Is there a gap in a chain of 3 species with biased exchange?

Each site of an infinite chain has the states |0⟩, |1⟩, |2⟩, and H = Σhᵢ, where hᵢ acts on 2 consecutive sites as P₁ + (1/4)P₂, with orthogonal projectors on
P₁: |02⟩ − 3|20⟩
P₂: |22⟩
Bound Δ, the infimum of the positive spectrum over all finite defects and domain walls between zero-energy states.

All bounds are rounded outwards (lower ones down, upper ones up). The percentage width comes from the printed bounds.

The moves conserve the counts N(1) and N(2). Up to period 3, the repeating patterns on which no term acts are 0, 1, 01, 12, 001, 011 and 112.

Upper bounds. H maps a finite defect in such patterns only to other shapes and positions of it, and any positive level among these is at least Δ (z is the Bloch phase per step, tried at ±1). A search of hundreds of defects for low levels gave these examples:
- …000 2 000… only hops, in steps of 1. On it 10H = 10 − 3z − 3z⁻¹. At z = 1 this is 2/5.
- …111 022 111…, …111 202 111… and …111 220 111… form a closed class, which stays in place. On it 20H = [[7,−6,0], [−6,20,−6], [0,−6,23]]. Here the lowest level is at most 0.2186, a root of 400x³ − 1000x² + 689x − 107.
- …111 000022 111… belongs to a closed class of 15 shapes, which stays in place. Here the lowest level is at most 0.211603.

On 3 sites, h₁+h₂ splits the strings on which it acts into connected classes:
002 020 200: [[1,−3,0], [−3,10,−3], [0,−3,9]]/10, eigenvalues 0, 7/10, 13/10
021 201 (and 1 more with this spectrum): [[1,−3], [−3,9]]/10, eigenvalues 0, 1
022 202 220: [[7,−6,0], [−6,20,−6], [0,−6,23]]/20, characteristic polynomial 400x³ − 1000x² + 689x − 107, eigenvalues 0.219, 0.863, 1.42
122 (and 1 more with this spectrum): 1/4
222: 1/2

On 4 sites, h₁+h₂+h₃ has these lowest classes:
0022 0202 0220 2002 2020 2200: [[7,−6,0,0,0,0], [−6,22,−6,−6,0,0], [0,−6,25,0,−6,0], [0,−6,0,20,−6,0], [0,0,−6,−6,38,−6], [0,0,0,0,−6,23]]/20, characteristic polynomial (100x² − 325x + 232)(1600x⁴ − 5600x³ + 6612x² − 2968x + 383), eigenvalues 0.213, 0.667, (65 − 3√57)/40, 1.13, …
0122 (and 6 more with this spectrum): 1/4
0221 2021 2201 (and 1 more with this spectrum): [[7,−6,0], [−6,20,−6], [0,−6,23]]/20, characteristic polynomial 400x³ − 1000x² + 689x − 107, eigenvalues 0.219, 0.863, 1.42
0222 2022 2202 2220: [[12,−6,0,0], [−6,25,−6,0], [0,−6,25,−6], [0,0,−6,28]]/20, characteristic polynomial 400x⁴ − 1800x³ + 2853x² − 1856x + 408, eigenvalues 0.463, 0.917, 1.38, 1.74

A short certificate, checked exactly, is M = {h₁,h₂} + ΣᵢΣ_P aᵢ(P) g(P) Pᵢ ≥ 0, where h = Σg(P) P:
projector | g | a₁, a₂ | g − Σa
P₁ | 1 | 13/20, 9/65 | 11/52
P₂ | 1/4 | 0, 1/26 | 11/52
The anticommutators have total weight 1 at distance 1, as in H², and farther terms commute and have products ≥ 0. So the translates of M add up to at most H² − (11/52)H, and Δ ≥ 11/52. On each class of connected states on which a term acts, M is
002 020 200: [[36,−186,234], [−186,961,−1209], [234,−1209,1521]]/2600, eigenvalues 0 (×2), 0.968
021 201: [[13,−39], [−39,117]]/200, eigenvalues 0, 13/20
022 202 220: [[324,−780,234], [−780,2025,−1005], [234,−1005,1494]]/2600, eigenvalues 0, 0.318, 1.16
102 120: [[9,−27], [−27,81]]/650, eigenvalues 0, 9/65
122: 1/104
221: 0
222: 7/52

Lower bounds. Let εₘ be the least nonzero level of m consecutive terms with open ends. Terms more than 1 apart commute, so their products are ≥ 0, and ‖h‖ ≤ 1. Squaring the block and adding its translates, as Knabe did, then gives Δ ≥ (mεₘ − 1)/(m − 1). Gosset and Mozgunov's weights j(m + 1 − j) on the terms give (ε₇ − 1/12) at m = 7. More flexibly, a semidefinite program makes Σᵢⱼhᵢhⱼ/(m − |i − j|) − γΣhᵢ/m + Y⊗1 − 1⊗Y ≥ 0 on the block, where Y acts on the excited states of m − 1 terms, within each class of strings that they connect. Over all translates Y cancels and only distant products are missing, so H² ≥ γH and Δ ≥ γ.
m | largest matrix | εₘ ≥ | in the class of | Knabe | Gosset–Mozgunov | unknowns in Y | γ | seconds
2 | 3 | 0.2185 | 022 | none | none | 2 | 0.211538 | 0.03
3 | 6 | 0.2129 | 0022 | none | none | 14 | 0.211538 | 0.09
4 | 10 | 0.2118 | 00022 | none | 0.0140 | 72 | 0.211538 | 0.3
5 | 20 | 0.2116 | 000022 | 0.0145 | 0.0751 | 331 | 0.211538 | 1
6 | 35 | 0.2115 | 0000022 | 0.0538 | 0.108 | 1446 | 0.211538 | 4
7 | 70 | 0.2115 | 00000022 | 0.0800 | 0.128 | – | not run | 0.5

What mattered at m = 6. Each version of that inequality is limited by a worst block state (uncertified), whose products at distance 0, 1, … add up to about the best γ, in units of its energy. With Y = 0 it has <1, <1, 1, 4, 11, 84% of its energy on successive terms, whereas Y forces equal shares.
version | % of its energy in the leading parts of h | products by distance | γ
Y = 0 | P₂: 86, P₁: 14 | 0.355, −0.165, ≈0, ≈0, ≈0, ≈0 | 0.189
no products beyond distance 1 | P₂: 93, P₁: 7 | 0.302, −0.091 | 0.211538
full | P₂: 93, P₁: 7 | 0.302, −0.091, ≈0, ≈0, ≈0, ≈0 | 0.211538

So 11/52 ≤ Δ ≤ 0.211603, a width of 0.030% of the upper bound.